Bose–Bose mixture on the pyrochlore lattice at filling 3/4 + 1/4

Each site of the infinite pyrochlore lattice (corner-sharing tetrahedra) holds any number of bosons a and b, with n = n_a + n_b. A site has 6 neighbours.
H = −Σ_⟨ij⟩ K_ij + Σ u_i, with K_ij = a_i†a_j + ½b_i†b_j + h.c. and u = 6n_a(n_a − 1) + 6n_b(n_b − 1) + 24n_a n_b.
Bound e, the lowest energy per site at mean density ⟨n_a⟩ = 3/4 and ⟨n_b⟩ = 1/4.

Bounds and percentage ranges are rounded outwards (lower ends down, upper ends up). Gaps and other percentages come from the printed numbers.

Anderson's bound writes H as a sum of overlapping cluster Hamiltonians h, each at least its lowest level. A chemical potential handles the density: replacing u by v = u + 1.23n_a − 1.23n_b shifts e by 0.615. Each h conserves N = Σ n, so small N can be diagonalized (levels at or near the minimum are rounded down, to certified floors). For the tail of large N, h is bounded by a sum of one-site floors, since K_ij ≤ κ_i + κ_j with κ = n_a + ½n_b, and minimizing over the composition gives u ≥ 6n² − 6n. Of the coefficients of n_a and n_b, the lower is used for n.
A bond has h = −K₁₂ + (1/6)(v₁ + v₂). On |a, a⟩, |a², 0⟩ (symmetrized) it is [0.41, −2; −2, 2.41]. For N = 0…2 the lowest levels, with their (N_a, N_b), are 0, −0.795 (1, 0), −0.8261 (2, 0). For whole n the floor is n² − 1.795n ≥ n − 1.795 on each end, so h ≥ N − 3.59, which is at least −0.59 from N = 3 on. So e ≥ −0.615 + 3 × (−0.8261) ≥ −3.094.

For the star of bonds around a site, let h be 0.58u − 1.52n_a − 2.64n_b at the centre, plus the mean of 0.42u − 0.19n_a − 1.15n_b − 3K over its 6 neighbours. For N = 0…10 the lowest levels, with their (N_a, N_b), are 0, −2.785 (0, 1), −3.237 (0, 2), −3.61 (0, 3), −3.933 (4, 0), −4.202 (5, 0), −4.34 (6, 0), −4.3407 (7, 0), −4.194 (8, 0), −3.898 (9, 0), −3.46 (10, 0), and none is below −2.883 from there to N = 14. For whole n the floor is 3.48n² − 8n ≥ n − 5.52 on the centre and 0.42n² − (571/600)n ≥ n − 667/300 on each of 6 tips, so h ≥ N − 18.86, which is at least −3.86 from N = 15 on. The stars add up to H with u replaced by u − 1.71n_a − 3.79n_b, so e ≥ 2.23 − 4.3407 ≥ −2.111.

Trial states bound e from above. The best Gutzwiller product of one-site states that was found without phase separation has probabilities P(0), P(1), … ≈ 0.152, 0.703, 0.139, 0.006, <0.001, … with |⟨a⟩| = 0.71 and |⟨b⟩| = 0.34. From its unrounded amplitudes, on-site energy 2.0979 and hopping −3.4056 give e ≤ −1.307. Products of clusters of 2 sites, holding 1/6 of the bonds, give −1.330. Those of 3 sites, holding 1/3 of the bonds, give −1.366. Separating the species, each at density 1, in a cluster product, gives 3/4 × (−2.325) + 1/4 × (−0.305), or e ≤ −1.820.

In the table, a cluster's bonds first have equal weights within a class, each with its share of its ends. Then each u, n_a, n_b and bond gets its own weight. The chemical potential is optimized for every entry. Sectors up to the listed N are certified one by one, on symmetric states, which hold the lowest level by Perron–Frobenius. A 4-clique is four mutually bonded sites. Gaps from the reweighted bounds to −1.820 are relative to T = 3.92, the size of the hopping energy in the phase-separated state.
clusters | sites | N ≤ | states in the largest sector | e ≥ (equal) | e ≥ (reweighted) | gap | seconds
bonds | 2 | 18 | 50 | −3.092 | −3.092 | 32% | 0.4
pairs of adjacent bonds | 3 | 6 | 52 | −2.651 | −2.611 | 20% | 0.2
triangles | 3 | 6 | 19 | −2.609 | −2.609 | 20% | 0.06
4-cliques | 4 | 8 | 74 | −2.384 | −2.384 | 14% | 0.1
stars | 7 | 15 | 19299 | −2.125 | −2.111 | 7.4% | 41

Once averaged over the lattice's symmetries, a state has the same ⟨n⟩, ⟨u⟩ and ⟨K⟩ throughout each class, and reweighting exploits that. The optimum of the equally weighted stars has these uncertified averages:
part | averages | its best share of the class's u or K
α: 1 site of degree 6 | ⟨n⟩ = 1.00, ⟨u⟩ = 2.07 | 0.58
β: 6 sites of degree 1 | ⟨n⟩ = 1.00, ⟨u⟩ = 1.74 | 0.42
6 bonds α–β | ⟨K⟩ = 1.34 | 1.00
After reweighting, ⟨u⟩ = 1.93 on sites and ⟨K⟩ = 1.35 on bonds. Leaving the weights of n or of u unoptimized gives −2.115 or −2.125. With all weights free, also making equivalent sites agree on every P(n) up to n = 4 adds nothing visible. At the reweighted optimum (−2.111) the 7-site cluster has N = 7. Thus −2.111 ≤ e ≤ −1.820, and the Gutzwiller bound is too high by 13% to 21% of T.

With the hopping scaled by s, using reweighted 4-cliques:
s | e ≥ | Gutzwiller e ≤
1/4 | −0.129 | 0.000
1/2 | −0.604 | −0.044
3/4 | −1.401 | −0.539
5/4 | −3.470 | −2.217
3/2 | −4.616 | −3.212
2 | −7.012 | −5.362
As e is concave in s, the true hopping energy at s = 1 is at least (−7.012 + 1.82)/1 = −5.192 and at most (−1.82 + 0.604)/0.5 = −2.432.